N-representability conditions along a potential curve: starting from 7 electrons in 6 orbitals of the radical [C]#CC(C)Cl with its C2–C3 bond stretched to 1.65 Å

We compare three geometries.
A. The radical C₄H₄Cl (SMILES [C]#CC(C)Cl, with its heavy atoms numbered from the left), with its C2–C3 bond stretched from 1.46 to 1.65 Å. Bond lengths in Å: C1–C2 1.19.
B. The radical C₄H₄Cl, with its C2–C3 bond stretched from 1.46 to 2.30 Å. Bond lengths in Å: C1–C2 1.19.
C. The radical C₄H₄Cl, with its C2–C3 bond stretched from 1.46 to 3.25 Å. Bond lengths in Å: C1–C2 1.20.

We keep 7 electrons in 6 localized ROHF/6-31G orbitals of the doublet, and freeze the other 38. Filled in the mean field: 1 = σ(C2–C3), 2 = sp(C1), 3 = π(C1–C2). Half filled: 4 = π′(C1–C2). Empty: 5 = σ*(C2–C3), 6 = π*(C1–C2).

H = Σ h_pq E_pq + ½ Σ (pq|rs)(E_pq E_rs − δ_qr E_ps), where E_pq = a_p†a_q + b_p†b_q, and a and b annihilate up and down electrons. Our bounds are for this finite model, defined by these rounded integrals, with h_pq = h_qp, (pq|rs) = (qp|rs) = (rs|pq) and all others zero. Repulsion integrals under 8 were replaced by their mean field. All energies are in millihartree. H leaves out the nuclear repulsion and the frozen electrons' energy, which change with the geometry, so only the gaps can be compared between geometries. Each integral is given at A/B/C.
h11 = −2994/−2531/−2377, h22 = −2675/−2626/−2559, h33 = −2876/−2771/−2699, h44 = −2864/−2778/−2705, h55 = −2154/−1863/−1448, h66 = −2568/−2485/−2421, h12 = 24/80/129, h13 = 3/0/0, h15 = −370/−445/−456, h24 = 1/0/1, h25 = −4/−61/−156, h36 = 52/13/1, h45 = 1/0/1, h56 = 0/3/2
(11|11) = 647/520/491, (11|22) = 226/217/218, (11|33) = 391/361/360, (11|44) = 392/367/365, (11|55) = 609/454/318, (11|66) = 370/352/364, (22|22) = 645/635/612, (22|33) = 387/390/389, (22|44) = 382/384/386, (22|55) = 218/187/160, (22|66) = 472/463/448, (33|33) = 487/482/477, (33|44) = 446/444/440, (33|55) = 369/285/205, (33|66) = 483/483/483, (44|44) = 487/487/481, (44|55) = 371/289/207, (44|66) = 447/449/449, (55|55) = 630/523/468, (55|66) = 350/279/207, (66|66) = 523/520/517
(13|13) = 27/27/31, (14|14) = 25/28/32, (15|15) = 156/136/102, (16|16) = 26/30/37, (23|23) = 27/29/31, (24|24) = 26/27/30, (25|25) = 0/9/20, (26|26) = 62/60/57, (34|34) = 20/20/20, (35|35) = 16/10/0, (36|36) = 136/138/139, (45|45) = 17/11/0, (46|46) = 14/14/14, (56|56) = 19/13/0
(11|12) = 0/0/−11, (11|15) = 27/69/104, (11|25) = −17/−20/−13, (11|36) = −120/−109/−111, (22|12) = 0/−12/−21, (22|15) = 43/46/41, (22|25) = 30/48/74, (22|36) = 128/130/128, (33|12) = 0/−14/−24, (33|15) = 95/102/95, (33|25) = 0/13/30, (33|36) = −28/−20/−13, (44|12) = 0/−15/−24, (44|15) = 96/104/97, (44|25) = 0/12/30, (44|36) = −26/−22/−14, (55|12) = 0/10/17, (55|15) = −18/−46/−71, (55|25) = −18/−30/−47, (55|36) = −110/−75/−41, (66|12) = 0/−16/−26, (66|15) = 92/101/99, (66|25) = 12/21/40, (66|36) = 25/21/14
(12|15) = −8/−14/−17, (13|16) = −25/−27/−32, (13|35) = 19/16/11, (13|56) = −20/−17/−14, (14|45) = 20/17/12, (15|25) = 0/12/20, (15|36) = −40/−43/−41, (16|26) = −11/−13/−14, (16|35) = −19/−16/−12, (16|56) = 21/18/15, (23|26) = 38/39/39, (25|36) = 13/19/25, (35|56) = −17/−11/0

We want one set of conditions that bounds the energy E of the lowest doublet well at all three geometries. Which are needed where? The variational 2-RDM (two-electron reduced density matrix) lower bound, or bootstrap, is a semidefinite program. Its unknowns are the one- and two-body moments (expectation values), and it minimizes ⟨H⟩ under conditions that the true state meets. The moments that it finds, the minimizer, need not be those of any state. They can be taken real, and averaged over spin rotations and the changes of orbitals' signs that leave H unchanged. For an open shell, averaging over rotations makes the program smaller but the bound weaker. We start with the sum rules ⟨N⟩ = 7, ⟨E_pq N⟩ = 7⟨E_pq⟩ and ⟨S²⟩ = ¾, and with ⟨O†O⟩ ≥ 0 for every O that removes two electrons (the P condition), adds two (Q) or moves one (G). At each step we try further conditions, going on to larger ones, up to a limit, if none gains much. We shortlist them by their results, and from that list keep the cheapest that lowers the largest gap at least half as much as the best.

For orbital 1, say, α1 = a1†a1, β1 = b1†b1, α1′ = 1 − α1, n1 = E11, m1 = 2 − n1, q1 = n1 − 1, S1 is its spin, and z1, s1 and d1 project on zero, single and double occupation. Numbers are computed in floating point unless they are called proved. Proved bounds are rounded outwards. Unproved energies and gains can be off by 1 in their last digit, as we round them so that they add up. Working uses the printed numbers, an expectation value given without working uses the unrounded moments, and a 0 may be a small number rounded.

The upper bounds come from trial states. Their main configurations are given as the number of electrons in each orbital, with their weights rounded down.
At A, the lowest doublet eigenvector is at −11943.917, with 222100 95.6%, 220102 2.2%, 022120 0.97%, 202102 0.34%, 121111 0.27%, 122110 0.17%.
At B, the lowest doublet eigenvector is at −10982.796, with 222100 91.6%, 022120 2.9%, 220102 2.2%, 122110 1.3%, 121111 0.69%, 202102 0.30%.
At C, the lowest doublet eigenvector is at −10415.441, with 222100 84.4%, 122110 5.3%, 022120 3.6%, 220102 1.9%, 121111 1.2%, 212110 0.88%.

Step 1. P, Q and G leave gaps of 10.736, 16.003 and 20.482.

We look at A. We show a few of the moments, rounded, in units of 10⁻⁴. We mostly pick ones that differ a lot from the trial state's, or that a test below depends on.
moment | meaning | trial state | minimizer
d6 | π*(C1–C2) doubly occupied | 265 | 373
m2 | holes in sp(C1) | 95 | 1320
q4 | excess electrons in π′(C1–C2) | 18 | 1641
s4 | π′(C1–C2) singly occupied | 9982 | 8350
S3·S6 | spin correlation of π(C1–C2) and π*(C1–C2) | −8 | −101
E63 | an electron from π(C1–C2) to π*(C1–C2) | 151 | 396
E62² | a pair from sp(C1) to π*(C1–C2) | −1161 | −1677
Against the trial state, the minimizer changes the terms of H that move no electrons by +24.42. Among the others, it saves most on moving an electron from π(C1–C2) to π*(C1–C2) (−16.69).

To find the numbered tests, we scan thousands of simple inequalities at the minimizer, and pick a few that it breaks, favouring short ones with a large estimated gain.

(1) An odd number of electrons in π(C1–C2) leaves a net spin. With Y = m3 − 1 and T = S3 + 2 S6, Y + 2Tz is odd, so its square is at least 1, and averaging over rotations gives 3Y² + 4T² ≥ 3.
⟨Y²⟩ = ⟨1 − m3 + 2 z3⟩ = 10000 − 1122 + 2(265) = 9408
⟨T²⟩ = ⟨¾ s3 + 3 s6 + 4 S3·S6⟩ = ¾(592) + 3(46) + 4(−101) = 178
⟨3Y² + 4T² − 3⟩ = 3(9408) + 4(178) − 30000 = −1064, which is impossible. The trial state gives 300.

We look at B. The unit is now 10⁻³.
moment | meaning | trial state | minimizer
d6 | π*(C1–C2) doubly occupied | 28 | 43
q4 | excess electrons in π′(C1–C2) | 0 | 179
s4 | π′(C1–C2) singly occupied | 1000 | 820
S3·S6 | spin correlation of π(C1–C2) and π*(C1–C2) | −3 | −15
E63 | an electron from π(C1–C2) to π*(C1–C2) | 0 | 24
Against the trial state, the minimizer changes the terms of H that move no electrons by +30.08. Among the others, it saves most on moving an electron from π(C1–C2) to π*(C1–C2) (−16.46), then two electrons from sp(C1) and π(C1–C2) to σ*(C2–C3) and π*(C1–C2) (−5.16).

(2) W = 2 S3·S6 − S2·S6 vanishes unless π*(C1–C2) has an unpaired electron. If only orbital 3 has one too, W ≥ −3/2, and if only 2 has, W ≥ −¼. If both have, W is ¼ in the quartet and −¼ ± ½√7 in the doublets. So, rounding down, W ≥ −(13/8) s6.
⟨(13/8) s6 + 2 S3·S6 − S2·S6⟩ = (13/8)(6) + 2(−15) − 7 = −27.25, which is impossible. The trial state gives 10.4. Mixing in 27.25/37.65 ≈ 72% of the trial state would repair it, so alone it can close at most that much of the gap.

We look at C.
moment | meaning | trial state | minimizer
d6 | π*(C1–C2) doubly occupied | 26 | 46
q4 | excess electrons in π′(C1–C2) | 1 | 176
s4 | π′(C1–C2) singly occupied | 999 | 823
S3·S6 | spin correlation of π(C1–C2) and π*(C1–C2) | −8 | −19
E63 | an electron from π(C1–C2) to π*(C1–C2) | −22 | 3
Against the trial state, the minimizer changes the terms of H that move no electrons by +36.47. Among the others, it saves most on moving an electron from π(C1–C2) to π*(C1–C2) (−15.16), then an electron from σ(C2–C3) to σ*(C2–C3) (−9.14), then two electrons from sp(C1) and π(C1–C2) to σ*(C2–C3) and π*(C1–C2) (−6.00).

(3) The spin of π*(C1–C2) can't pair fully with π(C1–C2) and σ*(C2–C3) at once. They have spin j ≤ 1, and its product with a spin ½ is at least −(j + 1)/2. So S6·(S3 + S5) ≥ −s6.
⟨s6 + S3·S6 + S5·S6⟩ = 10 + (−19) + (−8) = −17, which is impossible. The trial state gives 3.4.

Erdahl's T2 condition is ⟨O†O + OO†⟩ ≥ 0 for any sum O of products of a creator followed by two annihilators. The three-body terms cancel.
(4) This tests the amplitude for moving an electron from π(C1–C2) to π*(C1–C2) with the T2 operators u = b6†a3a6 and v = b1†a1a6, writing (u,v) for ⟨u†v + vu†⟩.
(u,u) = ⟨α3α6β6′ + α3′α6′β6⟩ = ⟨½ n6 − d6 + ⅔ S3·S6⟩ = ½(101) − 46 + ⅔(−19) ≈ −8.2, which is already impossible
(v,v) = ⟨α1β1′α6 + α1′β1α6′⟩ = ⟨½ m1 − z1 + ⅔ S1·S6⟩ = ½(187) − 60 + ⅔(3) = 35.5
(u,v) = ⟨−a1†b6†b1a3⟩ = ⟨⅙ E63m1 − ⅓ E61E13⟩ = ⅙(−35) − ⅓(39) ≈ −18.8
For O = 3u + v, (O,O) = 9(−8.2) + 35.5 + 6(−18.8) ≈ −151, which is impossible. The trial state gives 32.

T1 is like T2, but for products of three annihilators. T2′ extends T2 by letting each of its two squares add its own single annihilators, on any of the same orbitals, to O. Braces limit O to some orbitals. Three sets in braces give the orbitals for each of O's three factors. We can ask that a few orbitals have a positive reduced density matrix, with only the electron numbers and spins that the other orbitals can complete. Its higher moments are new unknowns, shared with any other condition on those orbitals.
A condition's cost is its number of Lagrange multipliers: one for an equation or inequality, and r(r + 1)/2 for each spin block with r rows, which makes 2034 for P, Q and G. Its gain is the rise in the bound when we add it and solve again.
To search for good orbitals for a type of condition, we estimate the gains of many choices at one geometry, solve with up to three of the most promising, and list the best at that geometry. Other candidates may just take the orbitals of a numbered test. In all we solve with 15 conditions, and list 10.
condition | cost | gain at A | gain at B | gain at C | largest gap
(2) alone | 1 | 1.063 | 1.248 | 1.071 | 19.411
density matrix of {3,6} | 15 | 0.681 | 1.112 | 1.108 | 19.374
T1 on {2,3,6} | 37 | 1.541 | 1.354 | 1.457 | 19.025
T2′ on {5,6}†{3}{6} | 58 | 0.675 | 1.565 | 1.578 | 18.904
T2′ on {3,6} | 81 | 0.681 | 1.085 | 0.857 | 19.625
density matrix of {1,3,6} | 104 | 0.980 | 2.758 | 4.340 | 16.142
density matrix of {3,5,6} | 104 | 0.851 | 2.141 | 2.991 | 17.491
(2) for every choice of orbitals | 120 | 1.226 | 1.477 | 1.286 | 19.196
T1 on {2,3}{5,6}{1,2,3} | 157 | 2.904 | 4.375 | 4.523 | 15.959
density matrices of {1,3,6} and {2,3,6} | 208 | 3.665 | 3.946 | 5.311 | 15.171
We keep the density matrix of {1,3,6}, and the gaps become 9.756, 13.245 and 16.142.

Step 2. The largest gap is at C.
moment | meaning | trial state | minimizer
d6 | π*(C1–C2) doubly occupied | 26 | 41
q4 | excess electrons in π′(C1–C2) | 1 | 139
s4 | π′(C1–C2) singly occupied | 999 | 860
S5·S6 | spin correlation of σ*(C2–C3) and π*(C1–C2) | −8 | −19
E51 | an electron from σ(C2–C3) to σ*(C2–C3) | −176 | −183

(5) W = S5·S6 − S2·S6 vanishes unless π*(C1–C2) has an unpaired electron. If only orbital 5 has one too, W ≥ −¾, and if only 2 has, W ≥ −¼. If both have, W is 0 in the quartet and ±½√3 in the doublets. So, rounding down, W ≥ −⅞ s6.
⟨⅞ s6 + S5·S6 − S2·S6⟩ = ⅞(21) + (−19) − 10 ≈ −10.6, which is impossible. The trial state gives 8.9. So alone it can close at most 10.6/19.5 ≈ 54% of the gap.

(6) This tests the amplitude for moving two electrons from π(C1–C2) and σ*(C2–C3) to σ(C2–C3) and π*(C1–C2) with the T2 operators u = b6†a3a6 and v = b5†a1a6.
(u,u) = ⟨α3α6β6′ + α3′α6′β6⟩ = ⟨½ n6 − d6 + ⅔ S3·S6⟩ = ½(103) − 41 + ⅔(−10) ≈ 3.8
(v,v) = ⟨α1β5′α6 + α1′β5α6′⟩ = ⟨½ n6 + ¼ m1n5 − ¼ m1n6 − ¼ n5n6 + ⅓ S1·S5 + ⅓ S1·S6 + ⅓ S5·S6⟩ = ½(103) + ¼(312) − ¼(96) − ¼(116) + ⅓(−31) + ⅓(3) + ⅓(−19) ≈ 61
(u,v) = ⟨−a1†b6†b5a3⟩ = ⟨−⅓ E13E65 − ⅙ E63E15⟩ = −⅓(108) − ⅙(−49) ≈ −27.8
For O = 3u + v, (O,O) = 9(3.8) + 61 + 6(−27.8) ≈ −72, which is impossible. The trial state gives 20.6. So alone it can close at most 72/92.6 ≈ 78% of the gap.

Doublet or quartet limits O to that spin.
We solve with 26 conditions, and list 11. From a long list like this one we also drop some at random, but never the best of all at that geometry.
condition | cost | gain at A | gain at B | gain at C | largest gap
(5) alone | 1 | 0.198 | 0.081 | 0.157 | 15.985
(6) alone | 1 | 0.190 | 0.829 | 1.134 | 15.008
(6) with any coefficients | 3 | 0.404 | 0.944 | 1.140 | 15.002
T1 on {1,2,5} | 37 | 0.238 | 0.783 | 0.866 | 15.276
T1 on {3}{3,6}{1,2,5} | 51 | 0.756 | 1.280 | 1.493 | 14.649
T2′ on {5,6} | 81 | 0.000 | 0.014 | 0.054 | 16.088
T1 on {3,6}{3,6}{1,2,5} | 84 | 1.075 | 1.524 | 1.984 | 14.158
(5) for every choice of orbitals | 120 | 0.455 | 0.204 | 0.189 | 15.953
T2′ on {3,6}†{1,5}{2,5} | 321 | 0.943 | 1.613 | 2.125 | 14.017
quartet T2 on {1,2,3,5,6}†{1,5,6}{3,5,6} | 465 | 1.820 | 2.374 | 2.189 | 13.953
T1 on {5,6}{1,2,3,5}{1,2,5,6} | 510 | 3.489 | 3.696 | 3.607 | 12.535
We keep T1 on {3,6}{3,6}{1,2,5}, and the gaps become 8.681, 11.721 and 14.158.

Step 3. The largest gap is at C.
moment | meaning | trial state | minimizer
q4 | excess electrons in π′(C1–C2) | 1 | 115
s4 | π′(C1–C2) singly occupied | 999 | 884
m3q4 | holes in π(C1–C2) times excess electrons in π′(C1–C2) | 0 | 89
S4·S6 | spin correlation of π′(C1–C2) and π*(C1–C2) | 2 | 14
E63 | an electron from π(C1–C2) to π*(C1–C2) | −22 | −7

(7) The spin of π′(C1–C2) can couple to π*(C1–C2) only while that holds one electron, and S4·S6 is −¾ in a singlet and ¼ in a triplet. So S4·S6 ≤ ¼ s6.
⟨¼ s6 − S4·S6⟩ = ¼(24) − 14 = −8, which is impossible. The trial state gives 3.1.

(8) An odd number of electrons in π(C1–C2), π′(C1–C2) and π*(C1–C2) leaves a net spin. With Y = m3 − q4 − n6 and T = S3 − S4 + S6, Y + 2Tz is odd, so 3Y² + 4T² ≥ 3.
⟨Y²⟩ = ⟨1 + m3 + n6 + 2 z3 − s4 + 2 d6 − 2 m3q4 − 2 m3n6 + 2 q4n6⟩ = 1000 + 119 + 102 + 2(36) − 884 + 2(39) − 2(89) − 2(161) + 2(45) = 77
⟨T²⟩ = ⟨¾ s3 + ¾ s4 + ¾ s6 − 2 S3·S4 + 2 S3·S6 − 2 S4·S6⟩ = ¾(47) + ¾(884) + ¾(24) − 2(7) + 2(−12) − 2(14) ≈ 650
⟨3Y² + 4T² − 3⟩ = 3(77) + 4(650) − 3000 = −169, which is impossible. The trial state gives 100.

We solve with 21 conditions, and list 12.
condition | cost | gain at A | gain at B | gain at C | largest gap
(7) for every choice of orbitals | 30 | 0.275 | 0.509 | 0.265 | 13.893
(8) for every choice of orbitals | 60 | 0.125 | 0.121 | 0.301 | 13.857
T1 on {1,3,5,6} | 220 | 1.538 | 1.060 | 0.430 | 13.728
T1 on {1,2,5,6} | 220 | 1.435 | 1.596 | 1.417 | 12.741
T1 on {1,2,3,5} | 220 | 0.930 | 1.357 | 1.499 | 12.659
T2′ on {3,6}†{1,2,5}{1,2,5} | 427 | 1.285 | 1.750 | 2.016 | 12.142
doublet T1 on {1,3}{5,6}{1,2,3,4,5} | 465 | 3.245 | 2.755 | 2.104 | 12.054
T1 on {1,2,3}{1,2,5}{1,5,6} | 520 | 2.622 | 3.244 | 3.192 | 10.966
T1 on {1,2,3}{1,2,3,5}{2,3,5,6} | 685 | 3.235 | 3.779 | 3.814 | 10.344
T1 on {1,2,3,5,6} | 875 | 3.686 | 4.200 | 4.096 | 10.062
T2′ on {1,3,6}†{1,5}{1,2,5,6} | 1201 | 2.005 | 2.249 | 2.217 | 11.941
T2 on {2,5,6}†{3,6}{1,2,5,6} | 1266 | 2.120 | 2.024 | 1.919 | 12.239
We keep doublet T1 on {1,3}{5,6}{1,2,3,4,5}, and the gaps become 5.436, 8.966 and 12.054.

Step 4. The largest gap is at C.
moment | meaning | trial state | minimizer
d6 | π*(C1–C2) doubly occupied | 26 | 36
q4 | excess electrons in π′(C1–C2) | 1 | 112
s4 | π′(C1–C2) singly occupied | 999 | 888
m3q4 | holes in π(C1–C2) times excess electrons in π′(C1–C2) | 0 | 101
E63 | an electron from π(C1–C2) to π*(C1–C2) | −22 | −13

(9) X = q4 + n6 − m3, the electrons in π(C1–C2), π′(C1–C2) and π*(C1–C2) less 3, takes integer values, so X² ≥ X.
⟨X⟩ = ⟨q4 + n6 − m3⟩ = 112 + 96 − 118 = 90
⟨X²⟩ = ⟨1 + m3 + n6 + 2 z3 − s4 + 2 d6 − 2 m3q4 − 2 m3n6 + 2 q4n6⟩ = 1000 + 118 + 96 + 2(30) − 888 + 2(36) − 2(101) − 2(148) + 2(58) = 76
⟨½X(X − 1)⟩ = ½(76) − ½(90) = −7, which is impossible. The trial state gives 4.6. So alone it can close at most 7/11.6 ≈ 60% of the gap.

(10) This tests the amplitude for moving two electrons from π(C1–C2) and σ*(C2–C3) to σ(C2–C3) and π*(C1–C2) with the T2 operators u = b6†a3a6, v = b2†a2a6 and w = b5†a1a6.
(u,u) = ⟨α3α6β6′ + α3′α6′β6⟩ = ⟨½ n6 − d6 + ⅔ S3·S6⟩ = ½(96) − 36 + ⅔(−10) ≈ 5.3
(v,v) = ⟨α2β2′α6 + α2′β2α6′⟩ = ⟨½ m2 − z2 + ⅔ S2·S6⟩ = ½(107) − 12 + ⅔(2) ≈ 43
(w,w) = ⟨α1β5′α6 + α1′β5α6′⟩ = ⟨½ n6 + ¼ m1n5 − ¼ m1n6 − ¼ n5n6 + ⅓ S1·S5 + ⅓ S1·S6 + ⅓ S5·S6⟩ = ½(96) + ¼(297) − ¼(73) − ¼(77) + ⅓(−28) + ⅓(0) + ⅓(−11) ≈ 72
(u,v) = ⟨−a2†b6†b2a3⟩ = ⟨⅙ E63m2 − ⅓ E62E23⟩ = ⅙(37) − ⅓(−13) = 10.5
(u,w) = ⟨−a1†b6†b5a3⟩ = ⟨−⅓ E13E65 − ⅙ E63E15⟩ = −⅓(92) − ⅙(−45) ≈ −23.2
(v,w) = ⟨−a2†b5†b2a1⟩ = ⟨⅙ E51m2 − ⅓ E52E21⟩ = ⅙(2) − ⅓(−25) ≈ 8.7
For O = 4u − v + w, (O,O) = 16(5.3) + 43 + 72 − 8(10.5) + 8(−23.2) − 2(8.7) ≈ −87, which is impossible. The trial state gives 19.2.

We solve with 27 conditions, and list 12.
condition | cost | gain at A | gain at B | gain at C | largest gap
(9) alone | 1 | 0.000 | 0.000 | 0.072 | 11.982
(10) with any coefficients | 6 | 0.214 | 0.789 | 0.546 | 11.508
density matrix of {3,4,6} | 104 | 0.982 | 0.776 | 0.464 | 11.590
T2 on {2,5,6}†{6}{1,2,3} | 216 | 0.216 | 0.814 | 0.586 | 11.468
T1 on {1,2,4,5} | 220 | 0.460 | 0.585 | 0.924 | 11.130
density matrices of {1,2,4}, {1,2,5}, {1,2,6} and {1,4,5} | 416 | 0.889 | 1.650 | 2.240 | 9.814
doublet T1 on {2,3,5}{1,2,5,6}{1,3,5,6} | 741 | 1.615 | 1.731 | 2.026 | 10.028
T1 on {1,2,3,5,6} | 875 | 1.859 | 2.173 | 2.685 | 9.369
density matrices of {1,2,4,5} and {2,3,5,6} | 1692 | 3.649 | 5.033 | 6.219 | 5.835
T2 on {2,3,5,6}†{1,6}{1,2,3,5} | 2236 | 0.626 | 1.580 | 1.865 | 10.189
all of T1 | 2695 | 2.531 | 2.792 | 3.321 | 8.733
quartet T2 | 4095 | 1.774 | 2.192 | 2.581 | 9.473
We keep the density matrices of {1,2,4,5} and {2,3,5,6}, and the gaps become 1.787, 3.933 and 5.835.

Step 5. The largest gap is at C. The unit is now 10⁻⁴.
moment | meaning | trial state | minimizer
d6 | π*(C1–C2) doubly occupied | 263 | 309
q4 | excess electrons in π′(C1–C2) | 6 | 643
s4 | π′(C1–C2) singly occupied | 9993 | 9351
E63 | an electron from π(C1–C2) to π*(C1–C2) | −224 | −150
E13E65 | electrons from π(C1–C2) to σ(C2–C3) and from σ*(C2–C3) to π*(C1–C2) | 634 | 899

(11) This tests the amplitude for moving two electrons from π(C1–C2) and σ*(C2–C3) to σ(C2–C3) and π*(C1–C2) with the T2 operators u = b6†a3a6, v = b5†a1a6 and w = b5†a2a6.
(u,u) = ⟨α3α6β6′ + α3′α6′β6⟩ = ⟨½ n6 − d6 + ⅔ S3·S6⟩ = 61
(v,v) = ⟨α1β5′α6 + α1′β5α6′⟩ = ⟨½ n6 + ¼ m1n5 − ¼ m1n6 − ¼ n5n6 + ⅓ S1·S5 + ⅓ S1·S6 + ⅓ S5·S6⟩ = 745
(w,w) = ⟨α2β5′α6 + α2′β5α6′⟩ = ⟨½ n6 + ¼ m2n5 − ¼ m2n6 − ¼ n5n6 + ⅓ S2·S5 + ⅓ S2·S6 + ⅓ S5·S6⟩ = 281
(u,v) = ⟨−a1†b6†b5a3⟩ = ⟨−⅓ E13E65 − ⅙ E63E15⟩ = −225
(u,w) = ⟨−a2†b6†b5a3⟩ = ⟨−⅓ E23E65 − ⅙ E63E25⟩ = −10
(v,w) = ⟨−a2†a1β5 + a2†a1α6⟩ = ⟨−⅓ E21n5 + ⅙ E21n6 − ⅙ E51E25 − ⅙ E61E26⟩ = 206
For O = 6u + 2v − w, (O,O) = 36(61) + 4(745) + 281 + 24(−225) − 12(−10) − 4(206) = −647, which is impossible. The trial state gives 716.

We solve with 12 conditions, and list 7.
condition | cost | gain at A | gain at B | gain at C | largest gap
(11) with any coefficients | 6 | 0.000 | 0.014 | 0.072 | 5.763
T2 on {5,6}†{6}{1,2,3} | 99 | 0.000 | 0.014 | 0.072 | 5.763
T1 on {1,2,3,5,6} | 875 | 0.369 | 0.640 | 0.826 | 5.009
doublet T1 | 2485 | 0.427 | 0.692 | 0.925 | 4.910
all of T1 | 2695 | 0.432 | 0.692 | 0.925 | 4.910
T2′ on {1,2,3,6} | 2928 | 0.035 | 0.014 | 0.460 | 5.375
T2′ on {1,2,3,5,6}†{1,3,6}{1,2,3,5,6} | 7705 | 0.629 | 1.552 | 2.635 | 3.200
We keep T2′ on {1,2,3,5,6}†{1,3,6}{1,2,3,5,6}, and the gaps become 1.158, 2.381 and 3.200.

In one more step we find no promising test that differs much from the earlier ones. We solve with 6 conditions, but the one that we would keep lowers the largest gap by only 5%. We stop without it.

The non-parallelity error, the largest gap less the smallest, has gone from 9.746 to 2.042. For comparison, P, Q and G would leave 2.905, 6.272 and 9.219 with all of T1 at a cost of 2695, or 0.056, 0.368 and 1.120 with all of T2′ at a cost of 30201.

For the member of the multiplet with Sz = S, which S₊ annihilates, instead of the average over rotations, P, Q and G alone would cost 5772 and leave an energy gap of 4.744 at A, 8.361 at B and 12.684 at C.

For the conditions that we kept, the Lagrange multipliers write H as a constant plus terms with nonnegative expectation values (a sum-of-squares certificate, too long to print). Rounding them and the trial states, checking in exact arithmetic and rounding the result outwards proves −11945.076 ≤ E(A) ≤ −11943.917, −10985.177 ≤ E(B) ≤ −10982.796 and −10418.642 ≤ E(C) ≤ −10415.440.
Evaluating the certificate in the trial state shows where the remaining gap at C is, rounded so as to add up: 0.285 in P, 0.153 in Q, 0.548 in G, 0.285 in doublet T1 on {1,3}{5,6}{1,2,3,4,5}, 1.006 in the density matrices of {1,2,4,5} and {2,3,5,6} and 0.923 in T2′ on {1,2,3,5,6}†{1,3,6}{1,2,3,5,6}. The other conditions have under 0.001 each.